Bottom of the lowest band, from local energies, in a simple cubic lattice with space group P4₂32

A particle in the infinite continuum has H = −∇² + V, where

V = −5 C₁ − 6 C₂
C₁ = cos 2x cos y − cos 2x cos z + cyclic
C₂ = sin 2x sin 2y sin z + cyclic

Lengths are in units of a/2π and energies of (2πħ/a)²/2m, for a cube of side a. Reciprocal vectors G = (h, j, l) have integer entries, and |G|² = h² + j² + l². Bound the least energy E₀, which is measured from V's mean. “+ cyclic” adds the two images, under x → y → z → x, of all the terms before it in its sum.

Bounds are rounded outwards (lower ones down, upper ones up). Percentages come from the printed numbers.

Term by term V ≥ −(5×6 + 6×3) = −48, and subdividing the cell proves V ≥ v = −20.1. To improve on E₀ ≥ −20.1, write H = (∇ + ∇S)†·(∇ + ∇S) + ε, with S real and periodic. Here ε = V + ∇²S − |∇S|² is the local energy of exp(−S). The first term is nonnegative and annihilates exp(−S), so min ε ≤ E₀ ≤ max ε (Barta).

Build S from C₁ and C₂. Each symmetrized wave C below has −∇²C = tC, so its coefficient in ∇Cᵢ·∇Cⱼ is that in CᵢCⱼ times (tᵢ + tⱼ − t)/2.

wave | t | size at most
C₁ | 5 | 6
C₂ | 9 | 3
C₃ = cos(x + y) + cos(x − y) + cyclic | 2 | 6
C₄ = cos 2x + cos 2y + cos 2z | 4 | 3
C₅ = cos 2x cos y cos z + cyclic | 6 | 3
C₆ = cos(2x + 2y) + cos(2x − 2y) + cyclic | 8 | 6
C₇ = cos 3x cos y + cos 3x cos z + cyclic | 10 | 6
C₈ = cos 2x cos 2y cos 2z | 12 | 1
C₉ = cos 3x cos 2y cos z + cos 3x cos y cos 2z + cyclic | 14 | 6
C₁₀ = sin 3x sin 2y sin z − sin 3x sin y sin 2z + cyclic | 14 | 6
C₁₁ = cos 4x + cos 4y + cos 4z | 16 | 3
C₁₂ = cos 4x cos y cos z + cyclic | 18 | 3
C₁₃ = cos(3x + 3y) + cos(3x − 3y) + cyclic | 18 | 6
C₁₄ = cos 4x cos 2y + cos 4x cos 2z + cyclic | 20 | 6
C₁₅ = cos 4x cos 3y cos z + cos 4x cos y cos 3z + cyclic | 26 | 6
C₁₆ = sin 4x sin 3y sin z − sin 4x sin y sin 3z + cyclic | 26 | 6
C₁₇ = cos(4x + 4y) + cos(4x − 4y) + cyclic | 32 | 6
C₁₈ = cos 4x cos 3y cos 3z + cyclic | 34 | 3
C₁₉ = cos 4x cos 4y cos 2z + cyclic | 36 | 3

C₁² = 3/2 − (3/4) C₃ + (1/2) C₄ + 2 C₅ − (1/2) C₆ − (1/2) C₇ − 3 C₈ + C₉ + (1/2) C₁₁ − C₁₂ − (1/4) C₁₃ + (1/4) C₁₄, so |∇C₁|² = 15/2 − 3 C₃ + (3/2) C₄ + 4 C₅ − (1/2) C₆ + 3 C₈ − 2 C₉ − (3/2) C₁₁ + 4 C₁₂ + C₁₃ − (5/4) C₁₄
C₁C₂ = −(1/2) C₁₀ + (1/4) C₁₆, so ∇C₁·∇C₂ = −(3/2) C₁₆
C₂² = 3/8 + (1/8) C₃ − (1/8) C₄ − (1/4) C₇ − (1/4) C₁₁ − (1/4) C₁₂ + (1/8) C₁₃ + (1/8) C₁₄ + (1/4) C₁₅ + (1/16) C₁₇ − (1/4) C₁₈ − (1/8) C₁₉, so |∇C₂|² = 27/8 + C₃ − (7/8) C₄ − C₇ − (1/4) C₁₁ − (1/8) C₁₄ − C₁₅ − (7/16) C₁₇ + 2 C₁₈ + (9/8) C₁₉

For S = s₁C₁ + s₂C₂, ε has mean −7.5 s₁² − 3.375 s₂², and its terms include C₁ times −5 − 5 s₁ and C₂ times −6 − 9 s₂.

The coefficients −1 and −2/3 would make ∇²S cancel V. Tuned for a term-by-term estimate, S = −0.2 C₁ − 0.35 C₂ gives
ε = −0.7134375 − 4 C₁ − 2.85 C₂ − 0.0025 C₃ + 0.0471875 C₄ − 0.16 C₅ + 0.02 C₆ + 0.1225 C₇ − 0.12 C₈ + 0.08 C₉ + 0.090625 C₁₁ − 0.16 C₁₂ − 0.04 C₁₃ + 0.0653125 C₁₄ + 0.1225 C₁₅ + 0.21 C₁₆ + 0.05359375 C₁₇ − 0.245 C₁₈ − 0.1378125 C₁₉.
The waves add up to at most 39.491 in size, so E₀ ≥ −40.21, which is no better than v.

Tuned for the true minimum, S = −0.45 C₁ − 0.34 C₂ gives
ε = −1.9089 − 2.75 C₁ − 2.94 C₂ + 0.4919 C₃ − 0.2026 C₄ − 0.81 C₅ + 0.10125 C₆ + 0.1156 C₇ − 0.6075 C₈ + 0.405 C₉ + 0.33265 C₁₁ − 0.81 C₁₂ − 0.2025 C₁₃ + 0.267575 C₁₄ + 0.1156 C₁₅ + 0.459 C₁₆ + 0.050575 C₁₇ − 0.2312 C₁₈ − 0.13005 C₁₉.
At (0, π/2, π), ε ≈ −11.00, and subdivision proves −11.39 ≤ ε ≤ 11.1 everywhere.

Since min ε is concave in S, it can be maximized numerically, and then proved by subdivision. The listed waves join S in order of their terms' sizes in the last ε above. The shortfall is measured from the upper end of −9.157 ≤ E₀ ≤ −9.156, which Ritz's method and a Schur complement give in 523 fully symmetric functions (the ground state is positive, so it has that symmetry).

waves in S | rounded coefficients of C₁, C₂ | E₀ ≥ | relative shortfall | time
C₁ and C₂ | −0.45, −0.33 | −11.39 | 24% | 1.1 s
+ C₃, C₁₆ | −0.45, −0.32 | −10.73 | 17% | 0.7 s
+ C₅, C₉, C₁₂ | −0.55, −0.35 | −10.23 | 12% | 0.8 s
+ C₇, C₁₁, C₁₃, C₁₄, C₁₅ | −0.58, −0.43 | −9.78 | 6.8% | 0.96 s
+ C₄, C₆, C₈, C₁₀, C₁₇, C₁₈, C₁₉ | −0.59, −0.39 | −9.59 | 4.7% | 1.5 s

Add one wave to C₁ and C₂ and optimize again, for six of the 17 others. C₃ with a rounded coefficient of 0.31 gives E₀ ≥ −10.72 (removing 30% of the shortfall), C₅ with −0.12 gives −11.17 (9.8%), C₉ with 0.063 gives −10.98 (18%), C₁₂ with −0.056 gives −10.90 (22%), C₁₄ with 0.032 gives −10.94 (20%) and C₁₆ with −0.015 gives −11.32 (3.1%).

Second-order perturbation theory gives −5²×(3/2)/5 − 6²×(3/8)/9 ≈ −9.000, which is provably too high, by about 1.7% of |E₀|.